Twelve electrons with spin and two valleys in a two-dimensional parabolic dot

N = 12 electrons with spin and two valleys have H = Σ½(pᵢ² + rᵢ²) + ΣV(rᵢⱼ) on ℝ², in oscillator units, with V = 4/r for each of 66 pair distances r. E is the ground-state energy.

Bounds are rounded outwards (lower ones down, upper ones up), and the constants in the tangent and Onsager bounds in the safe direction; a tiny safety margin can shift even round values. Gaps come from the printed numbers.

Filling shells gives 4 × 1 + 8 × 2 = 20 for V = 0, of which 19 is internal. Keeping fractions x of the internal kinetic energy and y of the trap leaves 19√(xy).

Tangent: convexity in r² gives 1/r ≥ 3/(2 × 3.7) − r²/(2 × 3.7³). Over 66 pairs that uses 12 × 4/3.7³ ≤ 0.94763 of the trap, so E ≥ 1 + 19√0.05237 + 396/3.7, at least 112.37.

Pairs: give them 0.9 of the kinetic energy and 0.99 of the trap, as 1.8p²/12 + 0.99r²/24 + 4/r each. Its levels are certified to be at least 1.7810 if even and 1.7927 if odd, and the Young diagram [4³] allows the most even pairs, (66 + 6)/2 = 36. So E ≥ 1 + 19√(0.1 × 0.01) + 36 × 1.7810 + 30 × 1.7927 ≥ 119.49. Giving them everything, as Hall and Post do, yields 119.82, which is better.

Onsager: centre a countercharge 12 on the centre of mass, ρ = 0, with surface density ∝ √(4.95² − ρ²). In the plane its potential is at least 9π(1 − ρ²/49.005)/4.95, and its self-energy is 43.2π/4.95. Spreading each electron on a sphere of radius 4.95/√36 costs at most √36/4.95. As field energy is positive, ΣV + 0.932475 × ½Σρᵢ² ≥ 4 × (41.1263 − 14.5455) up to rounding, so E ≥ 1 + 19√0.067525 + 106.3232, at least 112.26.

From above, take the closed-shell determinant at internal frequency Ω. By relative quanta q, with 1/r in units of √(πΩ/2):
q | pairs | ⟨1/r⟩ | product
0 | 27 | 1 | 27.000
1 | 30 | 1/2 | 15.000
2 | 9 | 1/2 | 4.500
The sum is 46.500, so the energy is 1 + 9.5(Ω + 1/Ω) + 233.116√Ω, and Ω = 0.18 gives E ≤ 154.40.

Relative to the shift 154.40 − 20, the gaps are 31% for the tangent, 26% for pairs and 31% for Onsager, so 119.82 ≤ E ≤ 154.40.

For other N:
N | free | tangent point | tangent bound | radius | Onsager | Ω | upper
6 | 8 | 3 | 33.33 | 4 | 28.82 | 0.23 | 46.27
11 | 18 | 3.6 | 96.72 | 4.8 | 95.14 | 0.19 | 132.85
13 | 23 | 3.8 | 129.19 | 5.1 | 130.79 | 0.18 | 177.49
24 | 56 | 4.65 | 368.82 | 6.2 | 407.38 | 0.16 | 505.33